A donor in a flat parabolic dot

The confinement has ω_x = 1 and ω_y = 2. In effective atomic units and without spin, H = ½p² + ½x² + 2y² − 1/r. Enclose E, the lowest level with odd parity under x → −x and odd parity under y → −y, in the 2D continuum.

Bounds, including intermediate ones, are rounded outwards (lower ones down, upper ones up), and each ε up to which W ≥ 0 is proved is rounded down. Gaps and percentages come from the printed numbers.

Expanded, H = H₀ − 1/r with H₀ = ½p² + ½x² + 2y². Its normal modes have Ω = 1 along x, with one quantum of 1 for the odd parity; Ω = 2 along y, with one quantum of 2 for the odd parity. So its spectrum in the sector starts at E₀ = 4.5.

Dropping the harmonic terms leaves the Coulomb level n = 5/2, so E ≥ −2/25. Giving 0.085p² to the attraction puts its level n = 5/2 at −0.08/0.17. Then H₀ − 0.085p² starts at 4.5·√0.83 ≥ 4.0996. Together, E ≥ 3.6290. From above, the trial function r² e^(−λr) with n, abs(m) = 5/2, 2 has ⟨H⟩ = 0.5λ² − 0.4λ + 13.125/λ², and λ = 2.4 gives E ≤ 4.1987.

To prove E ≥ ε, show that H − ε has no negative eigenvalue. For a share t of the kinetic energy, write H − ε = [t(p² + λ²)/2 − 1/r] + W. The bracket is diagonal in the Sturmians, which are Coulomb functions with the common exponent λ and ⟨1/r⟩ = 1. Its entries are tλn − 1, with n = radial nodes + |m| + ½, so only the first few are negative. If W ≥ 0, then W ≥ WP(PWP)⁻¹PW for any projector P (Aronszajn), and with P on a few Sturmians that leaves a finite matrix. For one function φ, with w = ⟨s, Wφ⟩ on each Sturmian s, the determinant changes sign, so that one negative eigenvalue is lifted, if ⟨φ, Wφ⟩ + Σw²/(tλn − 1) < 0. Sturmians left out of a table have w = 0.

Take t = 0.121, λ = 3 and ε = 3.674. Then H₀ − 0.0605p² starts at 4.5·√0.879 ≥ 4.2189. That is at least ε + tλ²/2 = 4.2185, so W ≥ 0. For the single Sturmian φ with n, abs(m) = 5/2, 2,
  Wφ = [6.5925/r − 8.174 + ½x² + 2y²]φ.
The table has each operator's element between s and φ at λ = 1. By scaling, w is their sum with the weights −8.174/3 ≈ −2.72467, 0.5/3³ ≈ 0.0185185 and 2/3³ ≈ 0.0740741, plus 6.5925 for s = φ.
s (n, abs(m)) | overlap | x² | y² | w | tλn − 1 | w²/(tλn − 1)
5/2, 2 | 5/2 | 105/8 | 105/8 | 0.9961 | −0.0925 | −10.73
7/2, 2 | −√5/2 | −63√5/8 | −63√5/8 | 1.416 | 0.2705 | 7.412
9/2, 2 | 0 | 21√15/8 | 21√15/8 | 0.9414 | 0.6335 | 1.399
9/2, 4 | 0 | 9√105/8 | −9√105/8 | −0.6404 | 0.6335 | 0.6474
11/2, 2 | 0 | −3√35/8 | −3√35/8 | −0.2054 | 0.9965 | 0.04234
11/2, 4 | 0 | −3√105/8 | 3√105/8 | 0.2135 | 0.9965 | 0.04574
The last column and ⟨φ, Wφ⟩ = 0.9961 add up to −0.19 < 0. That lifts the bracket's only negative entry, so E ≥ 3.674.

Now P takes all Sturmians with n ≤ N. The upper bound is Rayleigh–Ritz's in the same shells, with its own λ, and both are checked in interval arithmetic.
N | functions | λ | t | lower | upper | gap/binding | seconds, given λ
5/2 | 1 | 2.7 | 0.137 | 3.680 | 4.20 | 0.65 | 0.01
7/2 | 2 | 3.5 | 0.0967 | 3.684 | 3.99 | 0.38 | 0.02
9/2 | 4 | 2.9 | 0.1236 | 3.6929 | 3.760 | 0.083 | 0.02
13/2 | 9 | 2.9 | 0.1233 | 3.6949 | 3.7046 | 0.012 | 0.02
17/2 | 16 | 4 | 0.0781 | 3.69590 | 3.69675 | 0.0011 | 0.02
23/2 | 30 | 4 | 0.07809 | 3.696006 | 3.696029 | 2.9e-5 | 0.03
31/2 | 56 | 6 | 0.03965 | 3.6960164 | 3.69601759 | 1.5e-6 | 0.04
43/2 | 110 | 6 | 0.039 | 3.69601754599 | 3.69601754619 | 2.5e-10 | 0.02
The binding energy obeys 0.80398245381 ≤ E₀ − E ≤ 0.80398245401, and relative gaps use its lower end. The earlier lower bounds fall short of the best upper one by 470% (free atom), 8.3% (shared kinetic energy) and 2.7% (one-function projection). For a host like GaAs (mass 0.067, permittivity 12.5) the energy unit is 11.7 meV, so this level lies about 9.41 meV below E₀.

Keeping only the lowest angular momenta, at N = 23/2 and the same λ, with t searched afresh:
max abs(m) | its weight in ψ at N = 43/2 (uncertified) | lower | upper
2 | 0.9386 | 3.690 | 3.89
4 | 0.0587 | 3.6959 | 3.711
6 | 0.0026 | 3.696006 | 3.69691
8 | 9.9e-5 | 3.696006 | 3.696070

At N = 23/2 and λ = 4, a small t leaves more Sturmians with tλn < 1, and a large t makes W ≥ 0 fail sooner:
t | 1/(tλ) | W ≥ 0 is proved up to ε = | lower
0.008 | 31.3 | 4.4179 | none found
0.02 | 12.5 | 4.2947 | none found
0.04 | 6.25 | 4.0890 | 3.69501
0.07809 | 3.20 | 3.696006 | 3.696006
0.15 | 1.67 | 2.9487 | 2.948

The best Ritz function's moments (uncertified), with the first trial's in brackets, are ⟨1/r⟩ ≈ 0.833 (0.960), ⟨x²⟩ ≈ 1.28 (0.911) and ⟨y²⟩ ≈ 0.709 (0.911).

Other levels, bounded the same way:
sector | level | lower | upper | level − E ≥ | ≤
even in x, even in y | 1 | −1.64305 | −1.64295 | −5.33907 | −5.33896
odd in x, even in y | 1 | 1.46380 | 1.46382 | −2.23222 | −2.23219
even in x, odd in y | 1 | 2.28221 | 2.28223 | −1.41381 | −1.41378

Varying a factor on the confining frequencies:
factor | E₀ | binding at least | at most
0.3 | 1.35 | 0.45402 | 0.45404
0.7 | 3.15 | 0.67746 | 0.67749
1 | 4.5 | 0.80398 | 0.80399
1.4 | 6.3 | 0.94593 | 0.94602